Bounds on the magnetization curve of the spin-3/2 Heisenberg antiferromagnet on the stacked triangular lattice, J = (1/2, 1)

Spins 3/2 sit on the infinite stacked triangular lattice (identical layers directly above each other). Its 3D cell has one site (A), and A(1,0,0) is A shifted by (1,0,0) cells. Each cell's four bonds form two symmetry classes:
class 1, J₁ = 1/2: A–A(1,0,0), A–A(0,1,0), A–A(1,−1,0) (in a layer, making sheets)
class 2, J₂ = 1: A–A(0,0,1) (between layers, making chains)
H = Σ J Sᵢ·Sⱼ − h Σ Sᶻᵢ counts each bond once, with ħ = 1. Bound the ground-state energy per site e at every h ≥ 0, and the field h* at which all spins become polarized.

Decimal bounds and ranges are rounded outwards (lower ends down, upper ends up). Gaps and the trial energy's size come from the rounded bounds.

Let c₁, c₂ be the mean of ⟨S·S⟩ over each class, and m that of ⟨Sᶻ⟩. Then e = (3/2)c₁ + c₂ − hm. A piece with total spin T has Tᶻ ≤ T, so any rising line under its levels, plotted against T, is an operator inequality in Tᶻ. Averaged over the piece's symmetry copies, it holds for these means in any state. S₁, S₂, … are a piece's spins as listed, and a sum of spins shares its letter with its quantum number.

The bond A–A(1,0,0) has levels −15/4, −11/4, −3/4, 9/4 at T = 0, 1, 2, 3, so c₁ ≥ max[−15/4, 2m − 15/4, 4m − 19/4, 6m − 27/4].
The bond A–A(0,0,1) likewise gives c₂ ≥ max[−15/4, 2m − 15/4, 4m − 19/4, 6m − 27/4].
(a) On the triangle {A, A(1,0,0), A(0,1,0)}, T = S₁+S₂+S₃ gives S₁·S₂ + S₁·S₃ + S₂·S₃ = (1/2)T(T+1) − 45/8. Its lowest level for each T is −21/4, −15/4, −5/4, 9/4, 27/4 at T = 1/2, 3/2, 5/2, 7/2, 9/2, and Tᶻ averages to 3m. So
  3c₁ ≥ max[−21/4, (9/2)m − 6, (15/2)m − 15/2, (21/2)m − 10, (27/2)m − 27/2].
(b) On the 5-site piece {A, A(0,0,1), A(0,0,−1), A(1,0,0), A(0,1,0)}, K = S₄+S₅, L = S₂+S₃+K and T = S₁+L give 4S₁·L + 3S₄·S₅ = 2T(T+1) − 2L(L+1) + (3/2)K(K+1) − 75/4. Its lowest level for each T is −117/4, −141/4, −153/4, −153/4, −141/4, −53/4, 51/4, 171/4 at T = 1/2, 3/2, 5/2, 7/2, 9/2, 11/2, 13/2, 15/2, and Tᶻ averages to 5m. So
  11c₁ + 8c₂ ≥ max[−153/4, 15m − 195/4, 110m − 537/4, 130m − 625/4, 150m − 729/4].

Minimizing e under these, with c₁ ≤ 9/4, c₂ ≤ 9/4 and |m| ≤ 3/2, gives a broken line:
h | optimal c₁, c₂ | optimal m | e ≥
0 to 3/16 | −7/4, −19/8 | 1/6 | −5 − (1/6)h
3/16 to 17/4 | −71/52, −151/52 | 11/26 | −515/104 − (11/26)h
17/4 to 31/4 | −5/4, −11/4 | 1/2 | −37/8 − (1/2)h
31/4 to 37/4 | −5/12, −17/12 | 5/6 | −49/24 − (5/6)h
37/4 to 45/4 | 1/6, −3/4 | 1 | −1/2 − h
45/4 to 51/4 | 3/4, 1/4 | 7/6 | 11/8 − (7/6)h
above 51/4 | 9/4, 9/4 | 3/2 | 45/8 − (3/2)h
As e is concave in h, and its slope is at least −3/2, only the corners need proof, each by a positive combination of the inequalities. For example:
  h = 0: e = (1/8)c₁ + (1/8)(11c₁ + 8c₂) ≥ −7/32 − 153/32 = −5
  h = 31/4: e = (c₂ − 4m) + (3/4)(2c₁ − 5m) ≥ −19/4 − 15/4 = −17/2
  h = 51/4: e = (c₂ − 6m) + (3/4)(2c₁ − 9m) ≥ −27/4 − 27/4 = −27/2

Trial states give upper bounds. In the cone state the spins have an azimuth advancing by 120°, 240° and 180° per cell along the axes, and one polar angle θ. So e ≤ −(63/16) sin²θ + (45/8) cos²θ − (3/2)h cos θ, which is least at cos θ = (4/51)h, up to 1.
State 1 has all spins up: c₁ = 9/4, c₂ = 9/4 and m = 3/2, so e ≤ 45/8 − (3/2)h.

The pieces are added one at a time below. Gaps are relative to 3.937, the size of the trial energy at h = 0. The last column is what the inequalities allow once e is at most the trial energy, before that is rounded.
h | e ≥ from bonds | with (a) | with (b) | e ≤ | gap | m over its saturated value
0 | −9.375 | −6.375 | −5.000 | −3.937 (cone) | 27% | ≤ 0.40
2 | −9.375 | −6.375 | −5.799 | −4.172 (cone) | 41% | ≤ 0.51
4 | −9.375 | −6.709 | −6.645 | −4.878 (cone) | 45% | ≤ 0.62
6 | −9.875 | −7.625 | −7.625 | −6.055 (cone) | 40% | 0.11 to 0.73
8 | −10.875 | −8.709 | −8.709 | −7.702 (cone) | 26% | 0.22 to 0.82
10 | −11.875 | −10.500 | −10.500 | −9.819 (cone) | 17% | 0.39 to 0.90
12 | −13.875 | −12.625 | −12.625 | −12.408 (cone) | 5.5% | 0.64 to 0.98

Above h = 51/4 the lower bound equals the polarized state's energy, so h* ≤ 51/4 = 12.75. The cone is lower than that state up to h = 51/4. So h* = 51/4 exactly.